Proving Temple's hypothesis for ¹Σ⁺, ³Σ⁺ and ³Π in BeH₂⁴⁺ (line with spacings R and 2R, R = 1.25 bohr)

Two electrons move in the continuum around fixed nuclei: H(1), Be and H(2) lie on a line in that order, with spacings R and 2R, where R = 1.25. In atomic units Ĥ = h₁ + h₂ + 1/r₁₂, with h = −∇²/2 − 1/r_H(1) − 4/r_Be − 1/r_H(2). Energies omit the nuclear repulsion, 4/1.25 + 4/2.5 + 1/3.75 ≈ 5.067. The point group is C∞v, of whose rotations about the z axis only multiples of 45° are used to sort the states. In each of the sectors ¹Σ⁺ (totally symmetric), ³Σ⁺ and ³Π (transforming like x), the levels are E₀ ≤ E₁ ≤ …, with each multiplet counted once. How much repulsion must a bound on E₁ keep for Temple's inequality to bound E₀?

Bounds are rounded outwards (lower ones and ρ down, upper ones up). Gaps and widths come from the printed numbers, and the gaps are rounded up.

For a normalized ψ of K symmetrized correlated Gaussians, λ = ⟨Ĥ⟩ is an upper bound and r = (Ĥ − λ)ψ is the residual. If λ < ρ ≤ E₁, then (Ĥ − E₀)(Ĥ − ρ) ≥ 0, which gives Temple's E₀ ≥ λ − ‖r‖²/(ρ − λ). Even with half its kinetic energy, h is certified to stay above −18.5. So with T the electrons' kinetic energy and any s > 0, Ĥ + c ≥ (T + s)/2 for c = 37 + s/2. Dividing the product by Ĥ + c discounts the residual's short wavelengths, and gives the weighted bound E₀ ≥ λ − μ(ρ + c)/(ρ − λ) for a certified μ ≥ 2⟨r|(T + s)⁻¹|r⟩. Both norms are rounded up far enough to cover the rounding of λ.

The states of h below −1.48 are counted by the eigenvalues above 1 of its Birman–Schwinger kernel. Expanding that in 1518 Sturmians, with a bound on the rest, shows that eigenvalue number 15 is at most 0.941, so there are only 14: 6×σ + 3×π + δ. Gaussian orbitals |i⟩ approximate those, and 7×σ + 3×π + δ more, marked °, allow for correlation. Bounds on their residuals prove h ≥ Σ eᵢ|i⟩⟨i| − 1.48(1 − P), where P projects on all 29. These are the main ones used below, with their radius about the centre of charge, their mean inverse distance from each kind of centre (which shows where they sit) and their e:

orbital | √⟨r²⟩ | ⟨1/r_H(1)⟩ | ⟨1/r_Be⟩ | ⟨1/r_H(2)⟩ | e
1σ | 0.485 | 0.81 | 4.00 | 0.40 | −9.204
2σ | 1.44 | 1.46 | 1.06 | 0.31 | −3.563
1π | 1.29 | 0.68 | 1.06 | 0.37 | −3.032
3σ | 1.47 | 0.48 | 1.00 | 0.59 | −3.020
4σ | 2.3 | 0.43 | 0.56 | 1.02 | −2.133
5σ | 2.4 | 0.72 | 0.66 | 0.40 | −1.798
2π | 2.2 | 0.53 | 0.55 | 0.42 | −1.771
6σ | 3.0 | 0.53 | 0.54 | 0.30 | −1.610
3π | 2.8 | 0.43 | 0.54 | 0.31 | −1.571
8σ° | 2.5 | 0.56 | 0.69 | 0.67 | −0.830
9σ° | 2.5 | 0.56 | 0.72 | 1.02 | −0.608

Without repulsion a configuration has its bare energy, the sum of its e. A state with an electron outside P is only known to lie above −9.204 − 1.48 = −10.684, a ceiling on every bound from these orbitals. Bazley's projection restores part of the repulsion: by Cauchy–Schwarz, 1/r₁₂ is at least the operator that is (Q r₁₂ Q)⁻¹ on a set Q of configurations and 0 elsewhere, so that replacement lowers every level. A bound is set either by an eigenvalue of the matrix inside Q or by something left outside. Q starts from the lowest two configurations. Each later step adds the lowest one outside if that holds the bound down, and otherwise the one that gains most at that step. The first few give a certificate: with their bare energies D on a diagonal and a rounded matrix M ≥ Q r₁₂ Q, completing squares in D + M⁻¹ − x leaves as many negative ones as there are eigenvalues below x. That is done with the exact M⁻¹ and shown rounded, without terms under 0.0005, and rounding M and x can leave it a little below the table's row for the same configurations. The conclusions use each table's last row, and not these short certificates. Each table also shows how far below λ the two bounds on E₀ fall with that ρ, rounded up.

¹Σ⁺ has 13·14/2 (σ⊗σ) + 6·7/2 (π⊗π) + 2·3/2 (δ⊗δ) = 115 configurations. With K = 128 (16 s), λ = −16.0634822, ‖r‖² = 1.32, s = 10, c = 42 and μ = 2.55×10⁻⁶.

added to Q | its bare energy | ρ set by | ρ | ρ − λ | Temple gap | weighted gap
nothing |  | 1σ 2σ | −12.767 | 3.2964822 | 0.401 | 0.0000227
(1σ)² | −9.204 − 9.204 = −18.408 | 1σ 2σ | −12.767 | 3.2964822 | 0.401 | 0.0000227
1σ 2σ | −9.204 − 3.563 = −12.767 | 1σ 3σ | −12.224 | 3.8394822 | 0.344 | 0.0000198
1σ 3σ | −9.204 − 3.020 = −12.224 | Q's matrix | −11.942 | 4.1214822 | 0.321 | 0.0000186
1σ 5σ | −9.204 − 1.798 = −11.002 | Q's matrix | −11.925 | 4.1384822 | 0.319 | 0.0000186
1σ 6σ | −9.204 − 1.610 = −10.814 | Q's matrix | −11.911 | 4.1524822 | 0.318 | 0.0000185
1σ 9σ° | −9.204 − 0.608 = −9.812 | Q's matrix | −11.896 | 4.1674822 | 0.317 | 0.0000185
all 115 |  | Q's matrix | −11.811 | 4.2524822 | 0.311 | 0.0000182

Dropping the repulsion already gives ρ > λ. For the first three, with x = −11.943:

rows of M | rows of M⁻¹, to four decimals | diagonal of D + M⁻¹ − x
0.549  −0.091  −0.137 | 1.8851  0.1300  0.1684 | −4.5799
−0.091  1.233  0.067 | 0.1300  0.8220  −0.0251 | −0.0020
−0.137  0.067  1.482 | 0.1684  −0.0251  0.6915 | 0.4105

The quadratic form is about −4.580(v₁ − 0.028v₂ − 0.037v₃)² + 0.417(v₃ − 0.049v₂)² + 0.0007v₂². Outside Q nothing is below 1σ 4σ at −11.337, so E₁ ≥ −11.943, against the table's −11.942.

³Σ⁺ has 13·12/2 (σ⊗σ) + 6·5/2 (π⊗π) + 2·1/2 (δ⊗δ) = 94 configurations. With K = 256 (55 s), λ = −11.905013, ‖r‖² = 1.02, s = 10, c = 42 and μ = 4.32×10⁻⁶.

added to Q | its bare energy | ρ set by | ρ | ρ − λ | Temple gap | weighted gap
nothing |  | 1σ 3σ | −12.224 | −0.318987 | no bound | no bound
1σ 2σ | −9.204 − 3.563 = −12.767 | Q's matrix | −11.996 | −0.090987 | no bound | no bound
1σ 3σ | −9.204 − 3.020 = −12.224 | Q's matrix | −11.561 | 0.344013 | 2.97 | 0.000383
1σ 6σ | −9.204 − 1.610 = −10.814 | Q's matrix | −11.553 | 0.352013 | 2.90 | 0.000374
1σ 5σ | −9.204 − 1.798 = −11.002 | Q's matrix | −11.545 | 0.360013 | 2.84 | 0.000366
1σ 8σ° | −9.204 − 0.830 = −10.034 | Q's matrix | −11.540 | 0.365013 | 2.80 | 0.000361
1σ 4σ | −9.204 − 2.133 = −11.337 | Q's matrix | −11.534 | 0.371013 | 2.75 | 0.000355
all 94 |  | Q's matrix | −11.498 | 0.407013 | 2.51 | 0.000324

In this order it takes two configurations to lift ρ above λ. For the first three, with x = −11.554:

rows of M | rows of M⁻¹, to four decimals | diagonal of D + M⁻¹ − x
1.298  −0.050  0.231 | 0.7824  0.0130  −0.0644 | −0.4306
−0.050  1.514  −0.301 | 0.0130  0.6754  0.0729 | 0.0054
0.231  −0.301  2.746 | −0.0644  0.0729  0.3776 | 1.1176

The quadratic form is about 1.118(v₃ − 0.058v₁ + 0.065v₂)² − 0.434(v₁ − 0.040v₂)² + 0.0014v₂². Outside Q nothing is below 1σ 4σ at −11.337, so E₁ ≥ −11.554, against the table's −11.553.

³Π has 13·6 (σ⊗π) + 6·2 (π⊗δ) = 90 configurations. With K = 256 (86 s), λ = −11.346483, ‖r‖² = 1.15, s = 10, c = 42 and μ = 8.81×10⁻⁶. This ψ also reaches ³Φ, which Bazley's bound puts above −10.684.

added to Q | its bare energy | ρ set by | ρ | ρ − λ | Temple gap | weighted gap
nothing |  | 1σ 2π | −10.975 | 0.371483 | 3.10 | 0.000736
1σ 1π | −9.204 − 3.032 = −12.236 | 1σ 2π | −10.975 | 0.371483 | 3.10 | 0.000736
1σ 2π | −9.204 − 1.771 = −10.975 | 1σ 3π | −10.775 | 0.571483 | 2.02 | 0.000482
1σ 3π | −9.204 − 1.571 = −10.775 | ceiling | −10.684 | 0.662483 | 1.74 | 0.000417

Dropping the repulsion already gives ρ > λ. For the first three, with x = −10.51:

rows of M | rows of M⁻¹, to four decimals | diagonal of D + M⁻¹ − x
1.265  −0.027  −0.381 | 0.8266  0.0045  0.1195 | −0.8994
−0.027  2.142  0.107 | 0.0045  0.4678  −0.0184 | 0.0028
−0.381  0.107  2.632 | 0.1195  −0.0184  0.3980 | 0.1330

The quadratic form is about −0.899(v₁ − 0.005v₂ − 0.133v₃)² + 0.149(v₃ − 0.119v₂)² + 0.0007v₂². Outside Q nothing is below the ceiling at −10.684, so E₁ ≥ −10.684.

Below, E₀ is enclosed by λ and the smallest gap. Separate Ritz calculations bound E₁ from above. The width of E₀'s enclosure is given relative to the ionization energy (the ion's ground energy, from a separate trial function, less this level's upper bound: −9.203 + 16.063 = 6.860 for ¹Σ⁺, −9.203 + 11.905 = 2.702 for ³Σ⁺, −9.203 + 11.346 = 2.143 for ³Π).

sector | leading configurations of E₀ → E₁ (uncertified) | E₀ | width | E₁ | E₁ − E₀
¹Σ⁺ | (1σ)² (98%) → 1σ 2σ (95%) | [−16.0635004, −16.0634822] | 0.00027% | [−11.811, −11.782] | [4.252, 4.282]
³Σ⁺ | 1σ 2σ (97%) → 1σ 3σ (94%) | [−11.905337, −11.905013] | 0.012% | [−11.498, −11.491] | [0.407, 0.415]
³Π | 1σ 1π (96%) → not identified | [−11.346900, −11.346483] | 0.019% | [−10.684, −10.446] | [0.662, 0.901]

The second Ritz value of ψ's Gaussians, −11.713 in ¹Σ⁺, is above E₁ and would be a false ρ. The lowest triplet is ³Σ⁺, as the same methods give ³Π ≥ −11.346900 and at least −10.684 in every other sector.